Lower bounds from spin-reflection positivity for two tetrahedra that share a corner in the attractive Hubbard model

The seven sites have one orbital each, and the 12 bonds are 1–2–3–4, 5–6–7, 1–3, 1–4, 1–5, 1–6, 1–7, 2–4 and 5–7. The Hamiltonian is H = −t Σ hᵢⱼ + Σ εᵢnᵢ + U Σ nᵢ↑nᵢ↓, where hᵢⱼ = Σσ (c†ᵢσ cⱼσ + h.c.) hops along a bond. Here t = 1 and U = −6, so energies are in units of t. The site energy εᵢ is 1 on sites 2, 3, 4, 5, 6 and 7, and 0 elsewhere.

E(N) is the lowest energy of this finite lattice model with N electrons. We certify E(4) and its even neighbours.

Bounds are rounded outwards (lower ones down, upper ones up), unless marked ≈. Differences and percentages come from the printed numbers.

Every multiplet of 4 electrons has a state with two of each spin. Its amplitudes form a 21×21 matrix W, indexed by the up and down occupations a and b. H acts as L(W) = TW + WT + D∘W, where T is the one-body operator for two spinless fermions, ∘ multiplies entries and D(a, b) = −6a·b. So D is minus a Gram matrix.

Replacing a Hermitian W by |W| can't raise that term and changes no other, so some lowest state has W₀ ⪰ 0 (Lieb). If W ≻ 0 and L(W) ⪰ eW, then E(4) tr(W₀W) = tr(W₀L(W)) ≥ e tr(W₀W). This matrix form of Barta's bound needs only 21×21 factorizations for 441 amplitudes. The one-electron levels are −3, −1 and 2 (five times). W = 1 has L(W) = 2T − 12, so the lowest two give e ≈ 2×(−4.000) − 12 = −20.000. The best determinant found gives −12.40310 and a converged Lanczos vector −13.73550. Errors below are measured from the latter, as shares of the correlation energy between the two, 1.33240.

The matrix exp(−βT) is a number-projected BCS state, and multiplying its entries by exp(−gD), a Gutzwiller factor, keeps it positive. With tr W² = 1 and δ = 10⁻⁷ added to the diagonal, the largest e and the Rayleigh quotient bracket E(4) (a dash is below −100):

β | g = 0 | g = 0.05 | g = 0.1 | g = 0.2 | g = 0.3
0.15 | [−16.3, −11.6] | [−17.0, −11.0] | [−17.6, −10.5] | [−18.6, −9.7] | [−19.2, −9.3]
0.3 | [−15.0, −13.13] | [−15.2, −12.75] | [−15.9, −12.1] | [−17.3, −10.9] | [−18.4, −10.0]
0.4 | [−22.2, −13.30] | [−14.55, −13.29] | [−15.2, −12.86] | [−16.7, −11.5] | [−17.9, −10.5]
0.7 | [−88, −12.5] | [−21.3, −13.43] | [−14.05, −13.657] | [−15.5, −12.76] | [−16.9, −11.4]
1.5 | [–, −11.6] | [−37, −12.78] | [−19.8, −13.45] | [−18.1, −13.21] | [−18.4, −11.9]
3 | [–, −11.5] | [−60, −12.6] | [−68, −13.39] | [−81, −13.21] | [−89, −11.9]

The best lower bound here, at β = 0.7 and g = 0.1, errs by 24%, and the best upper bound, at the same point, by 5.9%. Lanczos vectors grown from W = 1 needn't be positive, so δ is tuned for their lower bounds.

steps | least eigenvalue of W | δ | E(4) ≥ | error | E(4) ≤ | error
4 | 0.03 | 0.03 | −13.99 | 19% | −13.698 | 2.8%
8 | 0.005 | 0.003 | −13.766 | 2.3% | −13.73536 | 0.011%

After 12 Lanczos steps, W's eigenvalues begin 0.827, 0.230, 0.229, 0.229 and 0.229. With δ = 10⁻⁷ it proves −13.73551 ≤ E(4) ≤ −13.73550, in <0.01 s. Other sectors go the same way.

N | size of W | free electrons | E(N) ≥ | E(N) ≤ | E(N) − E(N − 2)
2 | 7 | −6.000 | −8.4749 | −8.4748 | –
4 | 21 | −8.000 | −13.7356 | −13.7355 | [−5.2608, −5.2606]
6 | 35 | −4.000 | −17.4521 | −17.4520 | [−3.7166, −3.7164]
8 | 35 | 0.000 | −20.7746 | −20.7745 | [−3.3226, −3.3224]

So at N = 4 the next pair costs 1.5440 to 1.5444 more than the last, against 6.000 for free electrons.